Matching powers in a factorization for a five-term power-law potential in three dimensions

(a) A particle in three dimensions has H = −∇² + V with V = r⁴ + r³ + 5r²/4 − 11r/2 − 2/r (ħ²/2m = 1). E₀ is its lowest energy with angular momentum ℓ = 1. Choose the factorization so as to cancel as much of V as possible. Does it give E₀ exactly?
(b) As in (a), with V = r⁴ + r³ + 25r²/4 − 3r − 12/r.

Bounds are rounded outwards (lower ones down, upper ones up). Percentages come from the rounded numbers as printed.

(a) Writing ψ = rYf(r), with Y a spherical harmonic, makes f a radial function in 5 dimensions, with ∇²f = f″ + 4f′/r and weight r⁴.

For real W(r), integrating ‖f′ + Wf‖² by parts gives H = A†A + U, with A = d/dr + W and U = V + div W − W², where div W = W′ + 4W/r (it is enough to treat f that vanish near r = 0). As A†A ≥ 0, E₀ ≥ inf U, and a number lies under U if the difference can be written with no negative term. Take W = ar² + br + k, and cancel the coefficients in U of
  r⁴: 1 − a² = 0, take a = 1
  r³: 1 − 2ab = 1 − 2b = 0, so b = 1/2
  r²: −2ak − b² + 5/4 = 1 − 2k = 0, so k = 1/2

With W = r² + r/2 + 1/2,
  div W = 6r + 5/2 + 2/r and W² = r⁴ + r³ + 5r²/4 + r/2 + 1/4
  U = 9/4
is constant. A annihilates χ = exp(−∫W), and χ = e^(−r³/3 − r²/4 − r/2) has finite energy. So E₀ = 9/4 exactly.

For comparison: the state f = e^(−a²r²/2) has ⟨rⁿ⁺²⟩/⟨rⁿ⟩ = (n + 5)/(2a²) and ⟨r⟩ = 8/(3√π·a), and kinetic energy 5a²/2. So ⟨H⟩ = 5a²/2 + 35/(4a⁴) + 8/(√π·a³) + 25/(8a²) − 44/(3√π·a) − 8a/(3√π), which has a minimum near a = 1.48, and a = 3/2 gives E₀ ≤ 45/8 + 140/81 + 64/(27√π) + 25/18 − 88/(9√π) − 4/√π < 2.307. That is too high by 1.0% of the kinetic energy (5.43).

(b) Take W = ar² + br + k, and cancel the coefficients in U of
  r⁴: 1 − a² = 0, take a = 1
  r³: 1 − 2ab = 1 − 2b = 0, so b = 1/2
  r²: −2ak − b² + 25/4 = 6 − 2k = 0, so k = 3

With W = r² + r/2 + 3,
  div W = 6r + 5/2 + 12/r and W² = r⁴ + r³ + 25r²/4 + 3r + 9
  U = −13/2
is constant. A annihilates χ = exp(−∫W), and χ = e^(−r³/3 − r²/4 − 3r) has finite energy. So E₀ = −13/2 exactly.

For comparison: take f = (1 + 4r)φ with φ = e^(−5r), so that f′/φ = −20r − 1. Averaging over the normalized φ², ⟨rⁿ⁺¹⟩/⟨rⁿ⟩ = (n + 5)/10, so ⟨1/r⟩ = 5/2, ⟨r⟩ = 1/2, ⟨r²⟩ = 3/10, ⟨r³⟩ = 21/100, ⟨r⁴⟩ = 21/125, ⟨r⁵⟩ = 189/1250 and ⟨r⁶⟩ = 189/1250. Then
  norm = ⟨16r² + 8r + 1⟩ = 24/5 + 4 + 1 = 49/5
  kinetic = ⟨400r² + 40r + 1⟩ = 120 + 20 + 1 = 141
  potential = ⟨16r⁶ + 24r⁵ + 109r⁴ + 3r³ − 71r²/4 − 195r − 96 − 12/r⟩ = 1512/625 + 2268/625 + 2289/125 + 63/100 − 213/40 − 195/2 − 96 − 30 = −40767/200
and E₀ ≤ (141 − 40767/200)/(49/5) = −12567/1960 < −6.411. That is too high by 0.61% of the kinetic energy (14.5).